Density-matrix bounds for FClO as O–Cl–F bends, (4e, 4o)

The model geometry is Cs, with these bond lengths in Å: Cl–O 1.50; Cl–F 1.71. Angle: F–Cl–O 113°. From there the angle O–Cl–F is set to θ = 90°, 105°, 120°, 135°, 150°, 165° and 180°. At each point H is the Coulomb Hamiltonian of 4 electrons in the 4 natural orbitals of a ¹A′ CASSCF/def2-SVP solution, with 15 inner orbitals (11 a′, 4 a″) kept full. This finite model is defined by its integrals in double precision, and its lower bounds say nothing about the continuum.

Orbitals at 120° (Cs labels; main atomic weights):
1 (a′): σ(Cl–O); O 2p 57%, Cl 3p 39%
2 (a′): in-plane π(Cl–O); O 2p 68%, F 2p 14%
3 (a′): mixed; Cl 3p 39%, O 2p 29%
4 (a′): σ*(Cl–O); Cl 3p 44%, O 2p 34%

E(θ) is H's lowest singlet eigenvalue, in millihartree (mEh) from −633.233 hartree. The correlation energy will mean its depth below the restricted Hartree–Fock solution of H that is reached from Φ, the closed-shell determinant of these orbitals with most weight in that state. How do the lower bounds hold up along this path, and do MP2 or coupled cluster fall below them?

Energy bounds are rounded outwards (lower ones down, upper ones up), and MP2, CCSD and CCSD(T) energies towards E. The bounds' gaps, and the percentages that follow, come from the printed numbers.

⟨H⟩ is linear in the one- and two-electron density matrices (the moments), so its minimum under conditions that every state obeys is a lower bound, here certified in interval arithmetic. The minimizing moments are called the optimum. With annihilators a, occupations n = a†a and their total N, ⟨B†B⟩ ≥ 0 for any linear combination B of monomials aa (D), a†a† (Q) or a†a (G). For aaa (T1) or a†aa (T2), the three-electron terms cancel in ⟨B†B + BB†⟩ ≥ 0. The moments are spin-invariant, and obey the sum rules ⟨X(N − 4)⟩ = ⟨XS_z⟩ = 0 for X = 1 or a†a.

Full CI gives the trial state Ψ (¹A′), which is numerically exact, so the gaps below are the lower bounds' own slack.
θ | natural occupations | weight of Φ | correlation energy | E ≤
90° | 1.96 1.91 0.09 0.04 | 0.94 | 84.2 | −68.486
105° | 1.96 1.92 0.08 0.04 | 0.94 | 83.3 | −86.398
120° | 1.96 1.91 0.09 0.04 | 0.94 | 85.5 | −87.651
135° | 1.96 1.89 0.11 0.04 | 0.93 | 89.5 | −77.053
150° | 1.97 1.87 0.13 0.03 | 0.92 | 94.2 | −57.886
165° | 1.97 1.86 0.15 0.03 | 0.91 | 98.3 | −34.446
180° | 1.96 1.86 0.14 0.04 | 0.91 | 99.9 | −20.010

Lower bounds, with each gap as a share of the correlation energy:
θ | DQ | DQG | DQG+T1 | DQG+T1+T2
90° | −294 (268%) | −71.57 (3.7%) | −70.026 (1.8%) | −68.792 (0.36%)
105° | −310 (268%) | −89.33 (3.5%) | −87.953 (1.9%) | −86.757 (0.43%)
120° | −311 (261%) | −90.72 (3.6%) | −89.184 (1.8%) | −87.930 (0.33%)
135° | −301 (250%) | −80.37 (3.7%) | −78.532 (1.7%) | −77.228 (0.20%)
150° | −283 (239%) | −61.40 (3.7%) | −59.307 (1.5%) | −57.983 (0.10%)
165° | −266 (236%) | −38.06 (3.7%) | −35.910 (1.5%) | −34.524 (0.079%)
180° | −262 (242%) | −23.54 (3.5%) | −21.618 (1.6%) | −20.141 (0.13%)
mean seconds | 0.01 | 0.02 | 0.02 | 0.06

Next is the DQG optimum, uncertified. An eigenvalue is the least value of a condition's mean square over B with coefficients of norm 1 (– if above −10⁻⁵).
θ | DQG gap | largest difference from Ψ's occupations | T1 eigenvalue | T2 eigenvalue | gap closed by T1
90° | 3.084 | 0.0073 | −0.0060 | −0.0087 | 50%
105° | 2.932 | 0.0068 | −0.0054 | −0.0079 | 47%
120° | 3.069 | 0.0072 | −0.0055 | −0.0082 | 50%
135° | 3.317 | 0.0077 | −0.0062 | −0.0091 | 55%
150° | 3.514 | 0.0077 | −0.0069 | −0.010 | 60%
165° | 3.614 | 0.0089 | −0.0078 | −0.012 | 59%
180° | 3.53 | 0.010 | −0.0077 | −0.012 | 54%

At 120°, Ψ has the leading weights |2200⟩ 0.938, |2020⟩ 0.033, |1111⟩ 0.017 (digits are occupations of that point's natural orbitals, in order). The DQG optimum violates T1, for example on orbitals 1 [σ(Cl–O)], 2 [in-plane π(Cl–O)], 3 [mixed] and 4 [σ*(Cl–O)]. Take B₁ = a₃↓a₂↑a₁↑ and B₂ = a₄↑a₁↓a₁↑ (braces are anticommutators).
rounded mean of | Ψ | DQG
{B₁†, B₁} = n₁↑n₂↑n₃↓ + (1−n₁↑)(1−n₂↑)(1−n₃↓) = 1 − n₁↑ − n₂↑ − n₃↓ + n₁↑n₂↑ + n₁↑n₃↓ + n₂↑n₃↓ | 0.0057 | 0.0050
{B₂†, B₂} = n₁↑n₁↓n₄↑ + (1−n₁↑)(1−n₁↓)(1−n₄↑) | 0.0006 | −0.0002
{B₁†, B₂} = [n₁↑ + (1−n₁↑)]a†₂↑a†₃↓a₄↑a₁↓ = a†₂↑a†₃↓a₄↑a₁↓ | −0.0017 | −0.0032
The last column's −0.0002 for B₂ is already impossible, and the cross term makes it worse. For B = B₁ + 2B₂, ⟨B†B + BB†⟩ = 0.0050 − 4×0.0002 − 4×0.0032 = −0.0086, against 0.0013 in Ψ. Alone, this 2×2 block gives E ≥ −90.63, closing 2.9% of the gap.

At 165°, where the DQG gap is largest in mEh, Ψ has the leading weights |2200⟩ 0.912, |2020⟩ 0.062, |1111⟩ 0.015. The DQG optimum violates T1, for example on orbitals 1 [σ(Cl–O)], 2 [in-plane π(Cl–O)], 3 [in-plane π*(Cl–O)] and 4 [σ*(Cl–O, Cl–F)]. Take B₁ = a₃↓a₃↑a₁↑ and B₂ = a₄↑a₃↑a₂↓.
rounded mean of | Ψ | DQG
{B₁†, B₁} = n₁↑n₃↑n₃↓ + (1−n₁↑)(1−n₃↑)(1−n₃↓) = 1 − n₁↑ − n₃↑ − n₃↓ + n₁↑n₃↑ + n₁↑n₃↓ + n₃↑n₃↓ | 0.0689 | 0.0725
{B₂†, B₂} = n₂↓n₃↑n₄↑ + (1−n₂↓)(1−n₃↑)(1−n₄↑) | 0.0049 | 0.0018
{B₁†, B₂} = [n₃↑ + (1−n₃↑)]a†₁↑a†₃↓a₄↑a₂↓ = a†₁↑a†₃↓a₄↑a₂↓ | 0.0164 | 0.0184
In the last column the cross term's size exceeds the Cauchy–Schwarz limit √(0.0725×0.0018) = 0.0114. For B = B₁ − 3B₂, ⟨B†B + BB†⟩ = 0.0725 + 9×0.0018 − 6×0.0184 = −0.0217, against 0.0146 in Ψ. Alone, this 2×2 block gives E ≥ −37.56, closing 14% of the gap.

At 180°, Ψ has the leading weights |2200⟩ 0.913, |2020⟩ 0.058, |1111⟩ 0.018. The DQG optimum violates T1, for example on orbitals 1 [mixed], 2 [π(Cl–O)], 3 [π*(Cl–O)] and 4 [σ*(Cl–O, Cl–F)]. Take B₁ = a₄↑a₃↑a₂↓ and B₂ = a₄↓a₄↑a₁↑.
rounded mean of | Ψ | DQG
{B₁†, B₁} = n₂↓n₃↑n₄↑ + (1−n₂↓)(1−n₃↑)(1−n₄↑) = 1 − n₂↓ − n₃↑ − n₄↑ + n₂↓n₃↑ + n₂↓n₄↑ + n₃↑n₄↑ | 0.0054 | 0.0027
{B₂†, B₂} = n₁↑n₄↑n₄↓ + (1−n₁↑)(1−n₄↑)(1−n₄↓) | 0.0016 | 0.0000
{B₁†, B₂} = −[n₄↑ + (1−n₄↑)]a†₂↓a†₃↑a₄↓a₁↑ = −a†₂↓a†₃↑a₄↓a₁↑ | −0.0026 | −0.0041
In the last column B₂ has a mean square of about zero, which by Cauchy–Schwarz leaves no room for such a cross term. For B = B₁ + B₂, ⟨B†B + BB†⟩ = 0.0027 + 0.0000 − 2×0.0041 = −0.0055, against 0.0018 in Ψ. Alone, this 2×2 block gives E ≥ −23.34, closing 5.7% of the gap.

MP2, CCSD (iterated from the CISD amplitudes) and CCSD(T) are floating-point values for the same H, on the restricted Hartree–Fock solution that Φ relaxes to.
θ | HOMO–LUMO gap (hartree) | MP2 | CCSD | CCSD(T)
90° | 0.65 | −52.8 | −66.55 | −67.71
105° | 0.69 | −72.6 | −84.78 | −85.66
120° | 0.67 | −73.6 | −86.16 | −86.90
135° | 0.63 | −61.5 | −75.63 | −76.27
150° | 0.58 | −40.6 | −56.49 | −57.04
165° | 0.56 | −16.6 | −32.99 | −33.49
180° | 0.56 | −3.7 | −18.40 | −18.95
All the values shown lie above the upper bounds, and so above E.

One point's lower bound and another's upper bound enclose E(180°) − E(120°), which the trial energies put at 67.641.
conditions | at least | at most | width over that
DQG | −23.54 − (−87.651) = 64.111 | −20.010 − (−90.72) = 70.71 | 9.8%
DQG+T1 | −21.618 − (−87.651) = 66.033 | −20.010 − (−89.184) = 69.174 | 4.6%
DQG+T1+T2 | −20.141 − (−87.651) = 67.51 | −20.010 − (−87.930) = 67.92 | 0.61%
DQG+T1+T2 proves that 120° is the lowest of these points in this orbital space, whereas DQG+T1 cannot rule out 105°.